Casimir bounds for Fe₈ as an 8-site fragment of the square lattice

All 8 sites are Fe³⁺ (s = 5/2). H = Σ J Sᵢ·Sⱼ over 9 bonds (model values, cm⁻¹):
J = 40 on 1–4, 6–8
J = 20 on 2–3, 2–5, 3–4, 3–6, 5–6, 5–7, 7–8
Bound E₀, the lowest of its 1,679,616 energies, by splitting H into solvable pieces.

Bounds are rounded outwards (lower ones down, upper ones up). Gaps, the slack and its shares come from the printed numbers.

If H is a sum of pieces, E₀ is at least the sum of their lowest eigenvalues. S(A) sums the spins on the sites A, so S(A)² = Σ s(s+1) + 2Σ Sᵢ·Sⱼ. Two such spins of sizes a and b, coupled to c (written a ⊗ b → c), have S(A)·S(B) = [c(c+1) − a(a+1) − b(b+1)]/2.

Minimizing each bond, E₀ ≥ −2×40×(5/2)×(5/2 + 1) − 7×20×(5/2)×(5/2 + 1) = −1925. That would need S₃·S(2,4,6) = −3×8.75 = −26.25, below its minimum −21.25.

A star is a site with some of its neighbours. A linear program shares the couplings among stars:
  20 S₆·S(3,5,8) ≥ −20×(5/2)×(15/2 + 1) = −425
  20 S₃·S(2,4) ≥ −20×(5/2)×(5 + 1) = −300
  20 S₅·S(2,7) ≥ −20×(5/2)×(5 + 1) = −300
  20 S₈·S(6,7) ≥ −20×(5/2)×(5 + 1) = −300
  40 S₁·S₄ ≥ −40×(5/2)×(5/2 + 1) = −350
Pairs in several pieces get their full J: 2×20 = 40 on 6–8. So E₀ ≥ −425 − 300 − 300 − 300 − 350 = −1675. Bicliques such as S(2,6)·S(3,5) gain nothing.

Any state's mean energy bounds E₀ from above. A collinear state with 2, 4, 6, 7 down satisfies every bond and gives −2×250 − 7×125 = −1375. In a coupled state Sᵢ acts as gᵢS(A) (projection theorem), with g = 1 at first. Joining A to B adds the energy K times the product S(A)·S(B), where K = Σ J gᵢgⱼ over the bonds between them:
  Align S(1,3) to 5: g = 1/2.
  Align S(6,7) to 5: g = 1/2.
  S(1,3) with S₄, 5 ⊗ 5/2 → 5/2: product (8.75 − 30 − 8.75)/2 = −15, K = 40×(1/2) + 20×(1/2) = 30, energy −450; g scales by (30 − 15)/8.75 = 12/7 and −5/7.
  S(6,7) with S₈, 5 ⊗ 5/2 → 5/2: product (8.75 − 30 − 8.75)/2 = −15, K = 40×(1/2) + 20×(1/2) = 30, energy −450; g scales by (30 − 15)/8.75 = 12/7 and −5/7.
  S(1,3,4) with S₅, 5/2 ⊗ 5/2 → 5: product (30 − 8.75 − 8.75)/2 = 6.25, K = 0, energy 0; g scales by 1/2 and 1/2.
  S₂ with S(6,7,8), 5/2 ⊗ 5/2 → 5: product (30 − 8.75 − 8.75)/2 = 6.25, K = 0, energy 0; g scales by 1/2 and 1/2.
  S(1,3,4,5) with S(2,6,7,8), 5 ⊗ 5 → 0: product (0 − 30 − 30)/2 = −30, K = 3×20×(3/7)×(1/2) + 20×(3/7)×(3/7) + 20×(1/2)×(1/2) = 1055/49, energy −31650/49.
So E₀ ≤ −2×450 − 31650/49 = −75750/49, with S = 0.

method | certified E₀ | relative gap to −1592.1
9 bonds | ≥ −1925.0 | 21%
+ 16 stars | ≥ −1675.0 | 5.2%
+ 2 bicliques | ≥ −1675.0 | 5.2%
+ mixtures of S(A)², S(B)², S(A)·S(B) (0.2 s) | ≥ −1675.0 | 5.2%
SDP, ⟨O†O⟩ ≥ 0 for O linear in the spins (28 moments, <0.1 s) | ≥ −1925.1 | 21%
SDP, O quadratic (434 moments, 0.2 s) | ≥ −1594.6 | 0.16%
collinear | ≤ −1375.0 | 14%
coupled | ≤ −1545.9 | 2.9%
matrix-product state (79 multiplets kept, S = 0, 0.9 s) | ≤ −1592.1 | 0

Uncertified ⟨Sᵢ·Sⱼ⟩ in the matrix-product state (coupled state in brackets): −8.16 (−7.50) on 1–4, −7.32 (−6.43) on 2–3, −7.08 (−7.50) on 2–5, −6.20 (−7.50) on 3–4, −6.56 (−5.51) on 3–6, −6.65 (−6.43) on 5–6, −7.22 (−6.43) on 5–7, −7.50 (−7.50) on 6–8, −7.26 (−7.50) on 7–8. The last split's slack, −1592.1 + 1675 = 82.9, divides among its pieces by how far their means in that state (from unrounded correlations) exceed their minima:
piece | mean | minimum | share
20 S₃·S(2,4) | −270.4 | −300 | 36%
40 S₁·S₄ | −326.6 | −350 | 28%
20 S₅·S(2,7) | −286 | −300 | 17%
20 S₆·S(3,5,8) | −414 | −425 | 13%
20 S₈·S(6,7) | −295.1 | −300 | 6%